Choosing moments to bound the energy of a sawtooth ring of 8 triangles in the Hubbard model

The 16 sites have one orbital each, and the 24 bonds are 1–2–…–8, 1–8, 1–9, 1–10, 2–9, 2–11, 3–11, 3–12, 4–12, 4–13, 5–13, 5–14, 6–14, 6–15, 7–15, 7–16, 8–10 and 8–16. The Hamiltonian is H = −Σ tᵢⱼhᵢⱼ + U Σ nᵢ↑nᵢ↓, where hᵢⱼ = Σσ (c†ᵢσ cⱼσ + h.c.) hops along a bond. The hopping tᵢⱼ is 1.5 on 1–2, 1–8, 2–3, 3–4, 4–5, 5–6, 6–7 and 7–8, and 1 on the other bonds, with U = 6.

E₀ is the lowest energy of this finite lattice model with 17 electrons. Which of 10 families of constraints raise a lower bound on it most cheaply?

Bounds are rounded outwards (lower ones down, upper ones up). Unless stated otherwise, gaps and percentages come from the printed numbers.

The one-electron levels are −4, −3.191 (twice), −1.414 (twice), −0.247 (twice), 0, 1, 1.070 (twice), 1.414 (twice), 2.369 (twice) and 3, so 17 free electrons leave an open shell, with one in the orbital at 1, at a total of −26.41. With the interaction, the best determinant found gives E₀ ≤ −4.201, and a matrix-product state of bond dimension 200 gives E₀ ≤ −6.676. Their difference, 2.475, serves as the correlation energy.

A ground state chosen with total Sᶻ = ½ makes the matrix ⟨A†B⟩ positive semidefinite for A, B in any list of operators, and has ⟨A†(Σnᵢ − 17)⟩ = ⟨A†(Sᶻ − ½)⟩ = 0, so the least ⟨H⟩ under these conditions is a lower bound. The first list has 1, cᵢσ, nᵢ, nᵢ↑nᵢ↓, cᵢ↑cᵢ↓, the spins Sᵢ and their adjoints. Averaging over the 16 permutations of the sites that preserve H leaves 138 unknown moments, and the bound is −20.169. No state has the optimal moments found. They make site 1 empty, single and double with probabilities p₀ = 0.000, p₁ = 1.000 and p₂ = 0.000, for which Cauchy–Schwarz limits √(⟨h₁₂⟩² + ⟨h₁₈⟩² + ⟨h₁₉⟩² + ⟨h₁,₁₀⟩²) to √(8p₁)(√p₀ + √p₂) = 0.00, yet they have √(0.918² + 0.918² + 0.947² + 0.947²) = 1.87.

At site 1 the equations of motion are
  [c₁↑, H] = −1.5c₂↑ − 1.5c₈↑ − c₉↑ − c₁₀↑ + 6n₁↓c₁↑,
  [n₁↓c₁↑, H] = 6n₁↓c₁↑ − 1.5(n₁↓c₂↑ − S⁻₁c₂↓ + c†₂↓c₁↑c₁↓) − 1.5(n₁↓c₈↑ − S⁻₁c₈↓ + c†₈↓c₁↑c₁↓) − (n₁↓c₉↑ − S⁻₁c₉↓ + c†₉↓c₁↑c₁↓) − (n₁↓c₁₀↑ − S⁻₁c₁₀↓ + c†₁₀↓c₁↑c₁↓).
They suggest some of these 10 candidates, each taken together with adjoints, spin-rotated images and i ↔ j:
- Hubbard operators: nᵢ↓cᵢ↑ on the 16 sites
- bond hops: c†ᵢσ cⱼσ′ on the 24 bonds
- bond pairs: cᵢσ cⱼσ′ on the 24 bonds
- spin-dressed electrons: Sᶻᵢcⱼ↑ + S⁻ᵢcⱼ↓ on the 24 bonds
- pair-dressed holes: c†ⱼ↓cᵢ↑cᵢ↓ on the 24 bonds
- assisted hops: Σσ (nᵢ,−σ − ½)c†ᵢσ cⱼσ on the 24 bonds
- spin-dressed Hubbard operators: Sᶻᵢ(nⱼ↓ − ½)cⱼ↑ + S⁻ᵢ(nⱼ↑ − ½)cⱼ↓ on the 24 bonds
- distant spin dressings: Sᶻᵢcₖ↑ + S⁻ᵢcₖ↓ on the 32 pairs i, k two bonds apart
- two-site density matrices: ρ ⪰ 0 on the 24 bonds
- three-site density matrices: ρ ⪰ 0 on the 40 connected triples

Each round tries every candidate left. The table gives the share of the remaining gap that it closes, and in brackets the moments that it adds. Of those that close at least 2% and a third of the round's largest share, the best per added moment is kept. A row ends when its family is kept. We stop after six rounds. Figures for sets whose bounds aren't printed use unrounded values.

candidate | round 1 | round 2 | round 3 | round 4 | round 5 | round 6
Hubbard operators | 74% (56) | 65% (46)
bond hops | 72% (400) | 61% (394) | 12% (394) | 3% (366) | 1% (366) | 0.2% (324)
bond pairs | 41% (178) | 34% (172) | <0.1% (172) | 0% (160) | 0% (160) | <0.1% (134)
spin-dressed electrons | <0.1% (260) | 28% (250) | 52% (331)
pair-dressed holes | 29% (243) | 2% (237) | 4% (321) | 8% (547) | 4% (774) | 5% (694)
assisted hops | 47% (307) | 24% (297) | 1% (294) | <0.1% (288) | 0.3% (273) | <0.1% (223)
spin-dressed Hubbard operators | <0.1% (274) | 5% (264) | 17% (331) | 23% (539)
distant spin dressings | <0.1% (416) | 9% (416) | 13% (514) | 18% (862) | 18% (1176) | 16% (1148)
two-site density matrices | 33% (10)
three-site density matrices | 71% (477) | 56% (467) | 28% (453) | 9% (376) | 9% (311)

round | added | moments | largest block | seconds for the kept set | E₀ ≥ | gap/correlation energy
1 | two-site density matrices | 148 | 14 | 0.1 | −15.783 | 368%
2 | Hubbard operators | 194 | 14 | 0.2 | −9.902 | 130%
3 | spin-dressed electrons | 525 | 22 | 0.8 | −8.216 | 62%
4 | spin-dressed Hubbard operators | 1064 | 34 | 4.0 | −7.864 | 48%
5 | three-site density matrices | 1375 | 34 | 6.9 | −7.753 | 44%
6 | distant spin dressings | 2523 | 50 | 28 | −7.584 | 37%

The spin-dressed electrons work together with the two-site density matrices: they raise the bound by under 0.001 in round 1, but by 2.552 in round 2. Once the Hubbard operators are in, the gain from bond hops falls from 5.532 to 0.386. Leaving one family out of the final set multiplies its gap by 1.00 (two-site density matrices), 2.3 (Hubbard operators), 1.69 (spin-dressed electrons), 1.35 (spin-dressed Hubbard operators), 1.07 (three-site density matrices) and 1.19 (distant spin dressings).

Here are some uncertified moments of the optima found, beside the symmetry-averaged trial state's. Some spin correlations are left out.

moment | round 1 | round 2 | round 6 | trial state
⟨n₁⟩ | 1.041 | 1.075 | 1.055 | 1.055
⟨n₉⟩ | 1.084 | 1.050 | 1.070 | 1.070
⟨n₁↑n₁↓⟩ | 0.096 | 0.162 | 0.165 | 0.172
⟨n₉↑n₉↓⟩ | 0.109 | 0.081 | 0.098 | 0.098
⟨h₁₂⟩ | 1.018 | 0.872 | 0.898 | 0.894
⟨h₁₉⟩ | 0.838 | 0.694 | 0.587 | 0.556
⟨S₁·S₂⟩ | – | – | −0.187 | −0.181
⟨S₁·S₉⟩ | – | – | −0.106 | −0.085

With the multipliers checked in interval arithmetic, the families kept give −7.584 ≤ E₀ ≤ −6.676. For other values of U, here is the bracket with the first list and Hubbard operators, and the share of it that one more family closes.

U | −8 | −2 | 1 | 2 | 4 | 8 | 16
E₀ ≤ | −75.235 | −36.448 | −21.985 | −18.060 | −11.571 | −2.758 | 8.528
E₀ ≥ | −78.832 | −37.516 | −22.446 | −19.207 | −14.143 | −6.808 | 4.169
bond hops | 6% | 4% | 4% | 6% | 13% | 15% | 5%
bond pairs | 0% | 0% | 0% | 0% | 0% | 0% | 0%
spin-dressed electrons | 10% | 27% | 49% | 50% | 54% | 56% | 56%
pair-dressed holes | 20% | 13% | 11% | 5% | 3% | 1% | 1%
assisted hops | 0.1% | 0% | 0% | 0% | 1% | 14% | 34%
spin-dressed Hubbard operators | 9% | 14% | 12% | 10% | 10% | 14% | 21%
distant spin dressings | 4% | 5% | 18% | 10% | 11% | 14% | 18%
two-site density matrices | 3% | 0% | 0% | 0% | 2% | 14% | 33%
three-site density matrices | 30% | 26% | 17% | 20% | 28% | 38% | 53%